A moment hierarchy for spins 3/2 on a rhombic triacontahedron

All 32 sites have spin s = 3/2. H = Σ J Sᵢ·Sⱼ over 60 bonds:
J = 1 on the path 1–2–…–13, the path 14–15–…–18, the path 19–20–…–23, 1–4, 1–26, 2–9, 2–14, 2–25, 3–8, 4–7, 4–30, 5–29, 6–13, 6–23, 6–31, 8–11, 8–13, 10–14, 10–16, 10–18, 12–18, 12–23, 12–24, 15–19, 15–25, 15–27, 17–19, 17–21, 17–24, 20–27, 20–28, 20–32, 22–24, 22–31, 22–32, 25–26, 26–27, 26–28, 26–30, 28–29, 29–30, 29–31, 29–32
It has 1.8×10¹⁹ states and 120 site symmetries. Enclose its ground-state energy E₀.

Bounds are rounded outwards (lower ones down, upper ones up). Gaps and percentages come from the printed bounds.

Luttinger–Tisza. As a matrix, J + diag(μ) ⪰ 0 for μ = 3 on {1,3,5,7,9,11,13,14,16,18,19,21,23,24,25,27,28,30,31,32} and 5 on {2,4,6,8,10,12,15,17,20,22,26,29}. Then H + ½Σ μSᵢ² is a sum of squares, and E₀ ≥ −½Σ μ s(s+1) = −½(20×3×3.75 + 12×5×3.75) ≥ −225.00. With s² instead, unentangled states have ⟨H⟩ ≥ −135.00.

Or split H into solvable pieces and their symmetry images, and add up the minima. S(A) sums the spins on the sites A:
  S₂·S(1,3,9,14,25) ≥ −(3/2)×(15/2 + 1) = −12.75 [12 images]
So E₀ ≥ −12×12.75 = −153. Luttinger–Tisza's optimum would make S₂·S(1,3,9,14,25) ≈ −18.8, below its minimum.

Matrix-product states of spin 12 keeping 10, 30, 100 and 300 multiplets (180 s) certify E₀ ≤ −146.49, −148.57, −149.29 and −149.470. From below, minimize ⟨H⟩ over moments that obey ⟨O†O⟩ ≥ 0 for O in a growing span of operators, and two commutator conditions that any ground state meets. Quadratics are Sᵢ·Sⱼ, Sᵢ×Sⱼ and the symmetric traceless tensors SᵢᵃSⱼᵇ (also with i = j). Gaps are relative to the best trial energy, −149.470:
  the identity and the 32 spins, which is Luttinger–Tisza with the best μ (12 moments, <0.1 s): E₀ ≥ −225.00, gap 51%
  + quadratics on the 60 bonds (104 moments, 0.2 s): E₀ ≥ −153.60, gap 2.8%
  + quadratics on 180 pairs within distance 2 (480 moments, 1 s): E₀ ≥ −150.32, gap 0.57%
  + quadratics on all 496 pairs (1221 moments, 14 s): E₀ ≥ −149.78, gap 0.21%
  + ⟨[H, Sᵢ·Sⱼ×Sₖ]⟩ = 0 (1221 moments, 11 s): no gain at this precision
  + ⟨[O†, [H, O]]⟩ ≥ 0 (1221 moments, 27 s): E₀ ≥ −149.76, gap 0.19%
  + Sᵢ(Sⱼ·Sₖ) and Sᵢ·Sⱼ×Sₖ on connected sites (3567 moments, 95 s): E₀ ≥ −149.547, gap 0.052%
So −4.6734 ≤ E₀/32 ≤ −4.6709. Entanglement gains at least −135 + 149.47 = 14.47, and the enclosure's width, 0.077, is 0.53% of that.

The quadratics gain 75.22 in reaching −149.78. That bound falls to −155.53 (8% of the gain lost) without Sᵢ·Sⱼ, falls to −186.93 (49% of the gain lost) without Sᵢ×Sⱼ and barely changes without the tensors.

Uncertified mean ⟨Sᵢ·Sⱼ⟩ in the last relaxation (trial state in brackets), for 430 of the 496 pairs:
  distance 1: −2.49 (−2.49) on 60 pairs like 1–2
  distance 2: 2.19 (2.19) on 30 pairs like 1–3, 2.12 (2.12) on 60 pairs like 1–5, 2.05 (2.05) on 30 pairs like 2–4
  distance 3: −1.98 (−1.99) on 60 pairs like 1–6, −2.03 (−2.03) on 60 pairs like 1–8
  distance 4: 2.03 (2.04) on 60 pairs like 1–11
  distance 5: −1.93 (−1.94) on 60 pairs like 1–12
  distance 6: 2.00 (2.01) on 10 pairs like 1–24
The pieces' gap of 2.4% arises as the trial state's unrounded correlations give S₂·S(1,3,9,14,25) ≈ −12.46 against −12.75.

With ⟨H⟩ at most the trial energy, quadratics and commutators certify that in any ground state ⟨Sᵢ·Sⱼ⟩, averaged over the 30 pairs like 1–3, is in [2.16, 2.2], out of [−3.75, 2.25]. Likewise 152.6 ≤ S(S+1) ≤ 159.3, so the total spin is 12. As no loop is frustrated, Lieb–Mattis agrees.